Bounds on the charge gap of 2-phenylbutadiene in the Hubbard model

The molecule is C₁₀H₁₀, with the SMILES C=CC(=C)c1ccccc1. Its 10 carbons, numbered in that order, have one π orbital each, and the 10 bonds are 1–2–3–4, 5–6–7–8–9–10, 3–5 and 5–10. The Hamiltonian is H = −t Σ hᵢⱼ + U Σ nᵢ↑nᵢ↓, where hᵢⱼ = Σσ (c†ᵢσ cⱼσ + h.c.) hops along a bond. Here t = 1 and U = 1, so energies are in units of t.

E(N) is the lowest energy of this finite lattice model with N π electrons and any spin. We bound Δ = E(11) + E(9) − 2E(10), the model's ionization energy less its electron affinity.

Bounds are rounded outwards (lower ones down, upper ones up). Differences and percentages come from the printed numbers.

The Hückel levels are ±2.2143, ±1.6751, ±1 (twice) and ±0.5392, so 10 free electrons close a shell below a gap of 1.0784. Atom by atom, the frontier orbitals are (0.47, 0.26, −0.34, −0.62, 0.19, 0.22, −0.07, −0.26, −0.07, 0.22) at −0.5392 and (0.47, −0.26, −0.34, 0.62, −0.19, 0.22, 0.07, −0.26, 0.07, 0.22) at 0.5392. The graph is bipartite, so particle–hole symmetry gives E(11) = E(9) + 1.

energy | N = 9 | N = 10 | N = 11 | second difference
free electrons | −12.3180 | −12.8572 | −12.3180 | 1.0784
least interaction energy | 0 | 0 | 1 | 1
best determinant found (upper bounds) | −10.333 | −10.357 | −9.333 | 1.048
Lanczos vector (upper bounds) | −10.485 | −10.554 | −9.485 | 1.138

The Lanczos vectors have spins 1/2, 0 and 1/2. To prove Δ > 0, lower bounds on E(9) and E(11) must add up to more than 2×(−10.554) = −21.108. For each N we minimize ⟨H⟩ over moments for which ⟨A†B⟩ is a positive semidefinite matrix and ⟨A†(Σnᵢ − N)⟩ = 0, averaging over the symmetry (6↔10, 7↔9), and verify the dual solution in interval arithmetic. For N = 9 and 11 every multiplet has a member with total Sᶻ = ½, so that is fixed too. Rung 0 draws A and B from 1, cᵢσ, nᵢ, nᵢ↑nᵢ↓, cᵢ↑cᵢ↓ and the spins Sᵢ, and each later rung adds a family, all together with adjoints, spin-rotated images and i ↔ j.

rung | added | most moments | seconds | E(9) ≥ | E(10) ≥ | E(11) ≥ | Δ ≥ | Δ ≤
0 | – | 421 | 0.6 | −12.319 | −12.858 | −11.319 | −2.530 | 5.746
1 | nᵢ↓cᵢ↑ on the 10 atoms | 603 | 0.8 | −10.651 | −10.656 | −9.651 | 0.806 | 1.342
2 | Sᶻᵢcⱼ↑ + S⁻ᵢcⱼ↓ on the 10 bonds | 1206 | 3.9 | −10.547 | −10.596 | −9.547 | 1.014 | 1.222
3 | Sᶻᵢcₖ↑ + S⁻ᵢcₖ↓ on the 12 pairs i, k two bonds apart | 2411 | 22 | −10.527 | −10.578 | −9.527 | 1.054 | 1.186
4 | c†ᵢσ cⱼσ′ and cᵢσ cⱼσ′ on the 10 bonds | 3126 | 41 | −10.524 | −10.576 | −9.524 | 1.060 | 1.182
5 | nᵢcⱼ↑ on the 10 bonds | 4296 | 102 | −10.515 | −10.574 | −9.515 | 1.078 | 1.178

Rung 1 is the first to prove Δ > 0. By the last, 10 electrons are favoured over both 9 and 11 for every chemical potential between −10.554 + 10.515 = −0.039 and −9.515 + 10.554 = 1.039. Rung 3 shows that the determinants' 1.048 is too low. The last brackets on the three energies are 0.030, 0.020 and 0.030 wide, which makes that on Δ 0.100 wide, or 8.8% of the trial states' |Δ|.

Rung 3 gives these bounds when it is told less about the sector.

rung 3 with | E(9) ≥ | E(10) ≥ | E(11) ≥ | Δ ≥ | Δ ≤
no condition on Sᶻ | −10.556 | −10.578 | −9.556 | 0.996 | 1.186
only ⟨Σnᵢ⟩ = N | −10.556 | −10.578 | −9.556 | 0.996 | 1.186

These are some of the last rung's uncertified moments, with the symmetry-averaged trial states' in brackets.

moment | N = 9 | N = 10 | N = 11
⟨n₁⟩ | 0.810 (0.800) | 1.000 (1.000) | 1.190 (1.200)
⟨n₂⟩ | 0.917 (0.914) | 1.000 (1.000) | 1.083 (1.086)
⟨n₃⟩ | 0.850 (0.845) | 1.000 (1.000) | 1.150 (1.155)
⟨n₄⟩ | 0.707 (0.696) | 1.000 (1.000) | 1.292 (1.304)
⟨n₅⟩ | 0.951 (0.957) | 1.000 (1.000) | 1.049 (1.043)
⟨n₆⟩ | 0.942 (0.945) | 1.000 (1.000) | 1.058 (1.055)
⟨n₇⟩ | 0.978 (0.984) | 1.000 (1.000) | 1.022 (1.016)
Σ⟨nᵢ↑nᵢ↓⟩ | 1.606 (1.666) | 2.069 (2.107) | 2.606 (2.666)

For other values of U rung 3 gives:

U | E(9) | E(10) | E(11) | Δ ≥ | trial Δ | Δ ≤
2 | [−9.134, −8.983] | [−8.721, −8.640] | [−7.134, −6.983] | 1.012 | 1.314 | 1.476
4 | [−7.299, −6.883] | [−6.092, −5.902] | [−3.299, −2.883] | 1.206 | 2.038 | 2.418
8 | [−5.510, −4.896] | [−3.512, −3.332] | [2.490, 3.104] | 3.644 | 4.872 | 5.232
16 | [−4.221, −3.604] | [−1.814, −1.730] | [11.779, 12.396] | 11.018 | 12.252 | 12.420